4 spin-polarized fermions with linear and harmonic forces in 2D

In the 2D continuum (ħ = 1), 4 spin-polarized fermions have H = Σ pᵢ²/2 + Σ (rᵢⱼ + rᵢⱼ²/10), with 6 pairs. Bound the lowest energy E at zero total momentum.

Final and intermediate bounds are rounded outwards (lower ones down, upper ones up), with their coefficients rounded in the safe direction. Gaps come from the printed numbers.

1. Hall and Post's identity. At zero total momentum Σ pᵢ² = Σ (pᵢ − pⱼ)²/4, so H is 1/2 of a sum over pairs of h = −∇² + 2r + r²/5. All 6 pairs are odd in r.

2. A Coulomb envelope. Positive powers of r are convex in 1/r, so they lie above their tangents, and −∇² − g/r ≥ −g²/(2ℓ + 1)² at angular momentum ℓ.
Touching at r = 1.2, h ≥ −∇² + 5.664 − 3.5712/r ≥ 5.664 − 3.5712²/9 ≥ 4.2469 for odd pairs.
So E ≥ 3·4.2469 ≥ 12.740.

3. Local energies. If φu > 0 and Q = r(h − ε)(φu)/φ ≥ 0, then h ≥ ε at that angular momentum, by Barta's inequality. The polynomial u is the series solution of Q = 0, cut off and rounded down.
Odd pairs are lowest at ℓ = 1.
ε = 4.80, φ = r·exp(−1.2r − 0.17r²): Q = −ru″ − (3 − 2.4r − 0.68r²)u′ + (3.6 − 4.88r + 1.184r² + 0.0844r³)u.
Then u = 1 + 1.2r gives Q ≥ 2.32r − 3.86r² + 1.50r³ + 0.101r⁴ ≥ r(r − 1.153)²(1.7329 + 0.101r), term by term.
ε = 4.94, φ = r·exp(−1.7r − 0.17r²): Q = −ru″ − (3 − 3.4r − 0.68r²)u′ + (5.1 − 6.47r + 0.844r² + 0.0844r³)u.
Then u = 1 + 1.7r + 0.9975r² gives Q ≥ 2.8712r² − 3.5781r³ + 0.98537r⁴ + 0.084189r⁵ ≥ r²(r − 1.52)²(1.241 + 0.084189r), term by term.
ε = 4.99, φ = r·exp(−2r − 0.17r²): Q = −ru″ − (3 − 4r − 0.68r²)u′ + (6 − 7.63r + 0.64r² + 0.0844r³)u.
Then u = 1 + 2r + 1.546r² + 0.5589r³ gives Q ≥ 0.002r + 0.0005r² + 1.7311r³ − 1.9661r⁴ + 0.48817r⁵ + 0.047171r⁶ ≥ r³(r − 1.63)²(0.6419 + 0.047171r), term by term.
ε = 5.016, φ = r·exp(−2.2r − 0.17r²): Q = −ru″ − (3 − 4.4r − 0.68r²)u′ + (6.6 − 8.496r + 0.504r² + 0.0844r³)u.
Then u = 1 + 2.2r + 1.963r² + 0.9026r³ + 0.2106r⁴ gives Q ≥ 0.002312r³ + 0.44436r⁴ − 0.59584r⁵ + 0.18232r⁶ + 0.017774r⁷ ≥ r⁴(r − 1.37)²(0.2310 + 0.017774r), term by term.
The first polynomial gives E ≥ 3·4.80 = 14.4, and the last E ≥ 3·5.016 = 15.048.

4. A trial state. Fill the unit oscillator's orbitals, labelled by right and left circular quanta: (0,0) (1,0) (0,1) (1,1) for all spins parallel. The pair distribution follows from the form factors ⟨a|e^(ik·r)|b⟩, quoted without e^(−x/2), where x = k²/2. Each mode contributes the Laguerre polynomial Lₙ(y) on the diagonal, and the squared modulus (m!/n!)y^(n−m)[Lₘ^(n−m)(y)]² between m < n quanta, with y = x/2. The squared form factors between different orbitals are x/2 for (0,0)(1,0), (0,0)(0,1); x²/4 for (0,0)(1,1), (1,0)(0,1); x/2 − x²/2 + x³/8 for (1,0)(1,1), (0,1)(1,1).
The diagonal form factors sum to 4 − 2x + x²/4, whose square is 16 − 16x + 6x² − x³ + x⁴/16.
Exchange removes the sum of all squared moduli, 4 + x² + x⁴/16.
Halving the rest, Σ⟨e^(ik·rᵢⱼ)⟩ = (6 − 8x + 5x²/2 − x³/2)e^(−x). By Fourier transformation, xʲe^(−x) adds to ⟨rˢ⟩ the Gaussian's value times (−s/2)(1 − s/2)…(j − 1 − s/2).
In Σ⟨rᵢⱼ⟩ the powers of x count as 1, −1/2, −1/4, −3/8 times √(π/2), which gives (6 + 4 − 5/8 + 3/16)·√(π/2) ≤ 11.985.
In Σ⟨rᵢⱼ²⟩ the powers of x count as 1, −1, 0, 0 times 2, which gives (6 + 8)·2 = 28.
No particle can lose a quantum, so the centre of mass is in its ground state, and the relative motion has the oscillator energy 4 + 3 = 7, half of it kinetic.

5. The upper bound. Stretching that state by t gives ⟨H⟩ ≤ 7/(2t²) + 11.985t + 2.8t². At t = 0.76, E ≤ 16.786.

Result: 15.048 ≤ E ≤ 16.786. Relative to the trial state's kinetic energy, (7/2)/0.76² ≈ 6.06, the gaps are 66.8% (Coulomb envelope), 39.4% (first polynomial) and 28.7% (last polynomial). The pair's numerical solution, which guided each ε, would give 15.119 (uncertified).

Second case. 4 spin-polarized fermions have H = Σ pᵢ²/2 + Σ (rᵢⱼ + rᵢⱼ²), with 6 pairs.

1. Hall and Post's identity. At zero total momentum Σ pᵢ² = Σ (pᵢ − pⱼ)²/4, so H is 1/2 of a sum over pairs of h = −∇² + 2r + 2r². All 6 pairs are odd in r.

2. A Coulomb envelope.
Touching at r = 0.92, h ≥ −∇² + 8.7584 − 4.807552/r ≥ 8.7584 − 4.807552²/9 ≥ 6.1903 for odd pairs.
So E ≥ 3·6.1903 ≥ 18.570.

3. Local energies.
Odd pairs are lowest at ℓ = 1.
ε = 7.56, φ = r·exp(−1.1r − 0.56r²): Q = −ru″ − (3 − 2.2r − 2.24r²)u′ + (3.3 − 4.29r − 0.464r² + 0.7456r³)u.
Then u = 1 + 1.1r gives Q ≥ 1.76r − 2.72r² + 0.235r³ + 0.820r⁴ ≥ r(r − 0.97)²(1.82 + 0.820r), term by term.
ε = 7.71, φ = r·exp(−1.5r − 0.56r²): Q = −ru″ − (3 − 3r − 2.24r²)u′ + (4.5 − 5.48r − 1.36r² + 0.7456r³)u.
Then u = 1 + 1.5r + 0.721r² gives Q ≥ 0.002r + 1.350r² − 2.016r³ + 0.1378r⁴ + 0.5375r⁵ ≥ r²(r − 1.036)²(1.2515 + 0.5375r), term by term.
ε = 7.76, φ = r·exp(−2.2r − 0.56r²): Q = −ru″ − (3 − 4.4r − 2.24r²)u′ + (6.6 − 8.12r − 2.928r² + 0.7456r³)u.
Then u = 1 + 2.2r + 2.01r² + 1.006r³ + 0.2877r⁴ gives Q ≥ 0.0016r³ + 1.3089r⁴ − 1.2053r⁵ − 0.092312r⁶ + 0.21450r⁷ ≥ r⁴(r − 1.52)²(0.5597 + 0.21450r), term by term.
ε = 7.782, φ = r·exp(−2.6r − 0.56r²): Q = −ru″ − (3 − 5.2r − 2.24r²)u′ + (7.8 − 10.062r − 3.824r² + 0.7456r³)u.
Then u = 1 + 2.6r + 2.967r² + 1.989r³ + 0.8660r⁴ + 0.2489r⁵ + 0.04301r⁶ gives Q ≥ 0.002r + 0.0032r² + 0.000006r³ + 0.001614r⁴ + 0.0002672r⁵ + 0.13205r⁶ − 0.16082r⁷ + 0.021109r⁸ + 0.032068r⁹ ≥ r⁶(r − 1.1)²(0.0916 + 0.032068r), term by term.
The first polynomial gives E ≥ 3·7.56 = 22.68, and the last E ≥ 3·7.782 = 23.346.

4. A trial state. As in the last case.

5. The upper bound. Stretching that state by t gives ⟨H⟩ ≤ 7/(2t²) + 11.985t + 28t². At t = 0.55, E ≤ 26.632.

Result: 23.346 ≤ E ≤ 26.632. Relative to the trial state's kinetic energy, (7/2)/0.55² ≈ 11.6, the gaps are 69.5% (Coulomb envelope), 34.1% (first polynomial) and 28.3% (last polynomial). The pair's numerical solution would give 23.370 (uncertified).